Thermal magnetization of the spin-½ anisotropic XY ferromagnet in a field on the two-leg ladder at T = 6

The infinite two-leg ladder has sites A and B in each cell (x). The bonds are A–A(1), A–B, B–B(1) and their translates, where a bare letter means cell 0. Each site has Pauli matrices X, Y, Z, and H is the sum of −2 XᵢXⱼ − YᵢYⱼ over bonds and −3 Zᵢ over sites. Bound ⟨Z₁⟩, where spin 1 is on A, in any equilibrium state at temperature T = 6 that has all of H's symmetries.

Bounds are rounded outwards (lower ones down, upper ones up), unless marked "about". Gaps come from the printed numbers.

In equilibrium no local operator a can lower the free energy, which gives the energy–entropy balance ⟨a†[H,a]⟩/T ≥ ⟨a†a⟩ ln(⟨a†a⟩/⟨aa†⟩). The right side is convex, and so at least its tangent (1 + t)⟨a†a⟩ − c⟨aa†⟩ whenever c ≥ eᵗ.

Number the nearby sites 2 = A(1), 3 = A(−1), 4 = B, 5 = A(2), 6 = B(1). Then [H, X₁] = 2iZ₁Y₂ + 2iZ₁Y₃ + 2iZ₁Y₄ − 6iY₁ and [H, Z₁] = 4iY₁X₂ + 4iY₁X₃ − 2iX₁Y₂ − 2iX₁Y₃ + 4iY₁X₄ − 2iX₁Y₄, and so on. Symmetry, with complex conjugation, reduces the averages needed below to m₁ = ⟨Z₁⟩, m₂ = ⟨X₁X₂⟩, m₃ = ⟨Y₁Y₂⟩, m₄ = ⟨Y₁Y₄⟩, m₅ = ⟨X₁X₄⟩, m₆ = ⟨Z₁Z₂⟩, m₇ = ⟨Z₁Y₂Y₃⟩, m₈ = ⟨Z₁Y₂Y₄⟩, m₉ = ⟨Z₁X₂X₃⟩ and m₁₀ = ⟨Z₁X₂X₄⟩. Each inequality is scaled to whole numbers.

For a lower bound:
a = X₂ + iY₂ has ⟨a†a⟩ = 2 − 2m₁, ⟨aa†⟩ = 2 + 2m₁ and ⟨a†[H,a]⟩ = −12 + 12m₁ + 8m₂ + 4m₃ + 2m₄ + 4m₅, and with t = 1/4, c = 9/7 gives −81 + 297m₁ + 56m₂ + 28m₃ + 14m₄ + 28m₅ ≥ 0.
As no m exceeds 1 in size, m₁ ≥ −5/33, about −0.152.

For an upper bound:
a = X₂ − iY₂ + X₁ − iY₁ has ⟨a†a⟩ = 4 + 4m₁ + 2m₂ + 2m₃, ⟨aa†⟩ = 4 − 4m₁ + 2m₂ + 2m₃ and ⟨a†[H,a]⟩ = 24 + 12m₁ + 28m₂ + 20m₃ + 4m₄ + 8m₅ − 12m₆ − 4m₇ − 4m₈ − 8m₉ − 8m₁₀, and with t = 1, c = 11/4 gives 42 − 102m₁ + 37m₂ + 29m₃ + 4m₄ + 8m₅ − 12m₆ − 4m₇ − 4m₈ − 8m₉ − 8m₁₀ ≥ 0.
a = X₂ − iY₂ − X₁ + iY₁ has ⟨a†a⟩ = 4 + 4m₁ − 2m₂ − 2m₃, ⟨aa†⟩ = 4 − 4m₁ − 2m₂ − 2m₃ and ⟨a†[H,a]⟩ = 24 + 36m₁ + 4m₂ − 4m₃ + 4m₄ + 8m₅ + 12m₆ + 4m₇ + 4m₈ + 8m₉ + 8m₁₀, and with t = 3/2, c = 9/2 gives 18 − 33m₁ − 5m₂ − 7m₃ + m₄ + 2m₅ + 3m₆ + m₇ + m₈ + 2m₉ + 2m₁₀ ≥ 0.
Added with weights 1, 4, these make 114 − 234m₁ + 17m₂ + m₃ + 8m₄ + 16m₅ ≥ 0. As no m exceeds 1 in size, m₁ ≤ 2/3.

Imposing this for every a on k connected sites, at 12 equally spaced t up to ±2.2, with stationarity and positive density matrices on k + 1 sites, is a semidefinite program. Gaps are relative to a 14-site cluster's uncertified 0.40.
k | shapes of k sites | unknown averages | m₁ ≥ | m₁ ≤ | gap | time
1 | 1 | 7 | −0.090 | 0.601 | 173% | 0.09 s
2 | 2 | 25 | 0.221 | 0.518 | 74% | 0.3 s
3 | 2 | 135 | 0.282 | 0.493 | 53% | 3 s

At k = 3, the range is [−0.959, 0.959] without the balance inequalities, [0.278, 0.740] with only the negative t, [0.229, 0.493] with only the positive t, and [0.256, 0.501] with four t up to ±1.8. Leaving out stationarity gives [0.279, 0.495]. At other temperatures, with the t spaced to suit, it is [0.113, 0.132] at T = 24, [0.198, 0.268] at T = 12, [0.290, 0.726] at T = 3 and [0.259, 0.850] at T = 3/2.